The first gap of a non-separable two-dimensional optical lattice, without searching the zone

An atom in the infinite continuum has H = −(∂x² + ∂y²) + V, of period 2π in each coordinate, with

V = −0.8 C₁ − 0.6 C₂ + 0.3 C₃ + 0.2 C₄
C₁ = cos x
C₂ = cos y
C₃ = cos x cos y
C₄ = cos x cos 2y

All quantities are dimensionless, and Eₙ(k) is the nth Bloch level. Bound Δ = min E₂(k) − max E₁(k).

Bounds are rounded outwards (lower ones down, upper ones up). Percentages and bounds on Δ come from the printed numbers.

First compare with separable potentials. For factors in [−1, 1], a product falls short of 1 by at most the sum of their shortfalls, and is at most the mean of their squares. Both bounds are exact at the origin:

−1 + cos x + cos y ≤ C₃ ≤ 1/2 + (1/4) cos 2x + (1/4) cos 2y
−1 + cos x + cos 2y ≤ C₄ ≤ 1/2 + (1/4) cos 2x + (1/4) cos 4y
V ≥ V₋ = −0.5 − 0.3 cos x − 0.3 cos y + 0.2 cos 2y
V ≤ V₊ = 0.25 − 0.8 cos x + 0.125 cos 2x − 0.6 cos y + 0.075 cos 2y + 0.05 cos 4y

Their bands are sums of one-dimensional bands, whose edges are periodic or antiperiodic levels. Leaving out the constants:

axis | V₋: band 1 starts above | V₋: band 2 starts above | V₊: band 1 ends below
x | −0.044 | 0.387 | −0.196
y | −0.043 | 0.365 | −0.079

So E₁ ≤ 0.25 − 0.196 − 0.079 = −0.025 and, exciting along y, E₂ ≥ −0.5 − 0.044 + 0.365 = −0.179. These bounds overlap, so they don't decide whether there is a gap.

Next put walls at x, y = ±π. Every Bloch state is allowed by free (Neumann) walls, and every state within hard (Dirichlet) walls obeys any Bloch condition. So at all k, E₂ is at least the second free level N₂, and E₁ at most the first hard level D₁. The box's states separate by parity. Term by term V ≥ −(0.8×1 + 0.6×1 + 0.3×1 + 0.2×1) = −1.9, and subdividing the cell proves V ≥ v = −1.06.

The factor cosⁿ(x/2) vanishes on the walls, and has ⟨−∂x²⟩ = n²/(8n − 4) and ⟨cos hx⟩ = n!²/[(n − h)!(n + h)!]. The product with n = 2 and 1 has kinetic energy 1/3 + 1/4, and ⟨C₁⟩ = 2/3, ⟨C₂⟩ = 1/2, ⟨C₃⟩ = 1/3 and ⟨C₄⟩ = 0. So D₁ ≤ −0.150.

N₂ is the least of the second all-even free level and the other parities' lowest ones. To see how one is bounded, take the lowest that is odd only in y.

function | kinetic energy t | mean square
f₁ = sin(y/2) | 0.25 | 1/2
f₂ = cos x sin(y/2) | 1.25 | 1/4
f₃ = sin(3y/2) | 2.25 | 1/2
f₄ = cos x sin(3y/2) | 3.25 | 1/4
f₅ = cos 2x sin(y/2) | 4.25 | 1/4
f₆ = cos 2x sin(3y/2) | 6.25 | 1/4
f₇ = sin(5y/2) | 6.25 | 1/2
f₈ = cos x sin(5y/2) | 7.25 | 1/4
f₉ = cos 2x sin(5y/2) | 10.25 | 1/4

C₁f₁ = f₂
C₂f₁ = −(1/2) f₁ + (1/2) f₃
C₃f₁ = −(1/2) f₂ + (1/2) f₄
C₄f₁ = −(1/2) f₄ + (1/2) f₈
Vf₁ = 0.3 f₁ − 0.95 f₂ − 0.3 f₃ + 0.05 f₄ + 0.1 f₈
C₁f₂ = (1/2) f₁ + (1/2) f₅
C₂f₂ = −(1/2) f₂ + (1/2) f₄
C₃f₂ = −(1/4) f₁ + (1/4) f₃ − (1/4) f₅ + (1/4) f₆
C₄f₂ = −(1/4) f₃ − (1/4) f₆ + (1/4) f₇ + (1/4) f₉
Vf₂ = −0.475 f₁ + 0.3 f₂ + 0.025 f₃ − 0.3 f₄ − 0.475 f₅ + 0.025 f₆ + 0.05 f₇ + 0.05 f₉

Orthogonal to f₁ and f₂, H ≥ t + v ≥ 2.25 − 1.06 = 1.19. So E = 0.13 is a lower bound if the Schur complement of H − E on f₁ and f₂ is nonnegative. Each other function lowers that by at most the product of its couplings over t + v − E, which leaves 1/2 × [[a, b], [b, c]], with
a = 0.42 − 0.09/1.06 − 0.00125/2.06 − 0.005/6.06 ≥ 0.333
c = 0.71 − 0.000625/1.06 − 0.045/2.06 − 0.1128125/3.06 − 0.0028125/5.06 − 0.00125/9.06 ≥ 0.65
|b| = |−0.475 + 0.0075/1.06 + 0.0075/2.06| ≤ 0.465
As a > 0 and ac ≥ b², this level is at least 0.13. That is above the −0.179 from V₋.

In large bases of sines and cosines, Ritz's method and a Schur complement, with V ≥ −1.06 on the omitted functions, give:

walls | first function | its energy | lowest level | second level
free | 1 | 0 | [−0.354, −0.353] | [0.789, 0.790]
free | sin(y/2) | 0.55 | [0.16097, 0.16098] | –
free | sin(x/2) | 0.65 | [0.342, 0.343] | –
free | sin(x/2) sin(y/2) | 1.275 | [1.078, 1.079] | –
hard | cos(x/2) cos(y/2) | −0.125 | [−0.18209, −0.18208] | –

So N₂ ≥ 0.16097, from the sin(y/2) level, D₁ ≤ −0.18208, and Δ ≥ 0.34305. Conversely, E₂ ≤ 0.16098 at k = (0, 1/2) and E₁ ≥ −0.18209 at (1/2, 1/2), so Δ ≤ 0.34307. Reflected in the walls, a box's states are Bloch states, and here the walls lose nothing within the precision. Smaller bases, with at least one function for each level, fall short of that upper bound on Δ as follows.

kinetic energy up to | free functions | N₂ ≥ | D₁ ≤ | Δ ≥ | relative shortfall | time
1 | 6 | −0.35 | −0.12 | −0.23 | 167% | 8 ms
2.5 | 13 | 0.150 | −0.180 | 0.330 | 3.8% | 17 ms
5 | 22 | 0.1608 | −0.1810 | 0.3418 | 0.37% | 8 ms
10 | 39 | 0.16096 | −0.18207 | 0.34303 | 0.012% | 10 ms

Moving one pair of walls to 0 and 2π gives N₂ ≥ −0.293 and D₁ ≤ 0.399 for x; N₂ ≥ −0.253 and D₁ ≤ 0.197 for y. Each of these fails to separate the bands.